Stability against breakup of charges (+5, −1, −2, −1, −1) of masses (10, 5, 5, 2, 1) in a plane

Five point charges move in a continuous plane, with H = Σ pᵢ²/2mᵢ + Σᵢ<ⱼ qᵢqⱼ/rᵢⱼ and ħ = 1. Particles 1 to 5 have charges +5, −1, −2, −1, −1 and masses 10, 5, 5, 2, 1. E is the bottom of the spectrum, at zero total momentum. Labels such as 12 name groups of particles. Is there a bound state, and by how much?

All bounds are rounded outwards (lower ones down, upper ones up). Percentages come from the printed numbers and, except the first trial function's, are rounded down.

By the HVZ theorem the continuum starts at the lowest breakup into two fragments. A trial energy proves binding only against lower bounds on those. A fragment with no attraction counts as 0, and a pair with attraction −g/r and ν = 1/mᵢ + 1/mⱼ has −2g²/ν. Triples are bounded below by a verified local energy (Barta) or by their pairs, and quadruples by a splitting into triples. Upper bounds come from Gaussians or from their own breakups. Rounded outwards:
12: g = 5, ν = 0.3, energy [−166.67, −166.66]
13: g = 10, ν = 0.3, energy [−666.67, −666.66]
14: g = 5, ν = 0.6, energy [−83.34, −83.33]
15: g = 5, ν = 1.1, energy [−45.46, −45.45]
123: [−747.52, −745.64], at least 11% below its pair 13
124: [−227.28, −226.78], at least 36% below its pair 12
125: [−198.05, −197.61], at least 18% below its pair 12
134: [−702.69, −700.50], at least 5.0% below its pair 13
135: [−686.56, −683.97], at least 2.5% below its pair 13
145: [−116.19, −115.91], at least 39% below its pair 14
1234: [−768.44, −763.51]
1235: [−758.86, −753.90]
1245: [−248.37, −246.80]
1345: [−713.15, −709.82]

The breakups are:
fragments | their charges | energy
1234 + 5 | +1, −1 | [−768.44, −763.51]
1235 + 4 | +1, −1 | [−758.86, −753.90]
123 + 45 | +2, −2 | [−747.52, −745.64]
1345 + 2 | +1, −1 | [−713.15, −709.82]
134 + 25 | +2, −2 | [−702.69, −700.50]
135 + 24 | +2, −2 | [−686.56, −683.97]
245 + 13 | −3, +3 | [−666.67, −666.66]
1245 + 3 | +2, −2 | [−248.37, −246.80]
124 + 35 | +3, −3 | [−227.28, −226.78]
125 + 34 | +3, −3 | [−198.05, −197.61]
345 + 12 | −4, +4 | [−166.67, −166.66]
145 + 23 | +3, −3 | [−116.19, −115.91]
235 + 14 | −4, +4 | [−83.34, −83.33]
234 + 15 | −4, +4 | [−45.46, −45.45]
2345 + 1 | −5, +5 | 0
The lowest is 1234 + 5. If the lowest breakup has oppositely charged fragments, their 1/r tail binds them. Here every breakup is of that type. So the system is bound whatever a trial function gives.

A first trial function is exp(−Σ aᵢⱼrᵢⱼ²), with a₁₂ = 180, a₁₃ = 1700, a₁₄ = 20, a₁₅ = 1.6 and the rest zero. Its kinetic energy is Σaν ≈ (180 × 0.3 + 1700 × 0.3 + 20 × 0.6 + 1.6 × 1.1) ≈ 578. Each ⟨1/r⟩ is √(2π/Ω), where Ω is the pair's resistance in a network of conductances aᵢⱼ: Ω₁₂ = 0.005556, Ω₁₃ = 5.882×10⁻⁴, Ω₁₄ = 0.05000, Ω₁₅ = 0.6250, Ω₂₃ = 0.006144, Ω₂₄ = 0.05556, Ω₂₅ = 0.6306, Ω₃₄ = 0.05059, Ω₃₅ = 0.6256, Ω₄₅ = 0.6750. The potential energy is −5 × 33.63 − 10 × 103.4 − 5 × 11.21 − 5 × 3.171 + 2 × 31.98 + 10.63 + 3.157 + 2 × 11.14 + 2 × 3.169 + 3.051 ≈ −1165. The total, about −587, is 24% short of −768.44.

Sums of such Gaussians, with every aᵢⱼ locally optimized as a random search adds terms, under a growing cap on their widths, give in ball arithmetic the upper bounds U. Margins are relative, and rounded down.
Gaussians | U | margin below −768.44 | below −763.51 (no proof) | seconds
1 | −591 | −23.1% | −22.6% | 0.02
4 | −740 | −3.71% | −3.08% | 0.2
12 | −759 | −1.23% | −0.591% | 0.6
35 | −764.63 | −0.496% | 0.146% | 1.9
100 | −766.08 | −0.308% | 0.336% | 5.2
300 | −766.39 | −0.267% | 0.377% | 25

The system is bound, as argued above. But U doesn't get below −768.44, so no least binding energy is proved. A separate splitting of H into triples gives E ≥ −774.2, so the binding energy is at most 10.7.

In the last trial state (⟨1/r⟩ is rounded so as to raise the energy, and ⟨r⟩ is uncertified):
pairs | qᵢqⱼ | ⟨1/r⟩ | ⟨r⟩ | ⟨r⟩ of the pair alone
12 | −5 | 50.835 | 0.0412 | 0.0300
13 | −10 | 131.37 | 0.0153 | 0.0150
14 | −5 | 17.352 | 0.124 | 0.0600
15 | −5 | 5.6642 | 0.384 | 0.110
23 | +2 | 41.392 | 0.0438 | –
24 | +1 | 14.019 | 0.132 | –
25 | +1 | 5.3116 | 0.387 | –
34 | +2 | 16.272 | 0.125 | –
35 | +2 | 5.5664 | 0.384 | –
45 | +1 | 4.3848 | 0.415 | –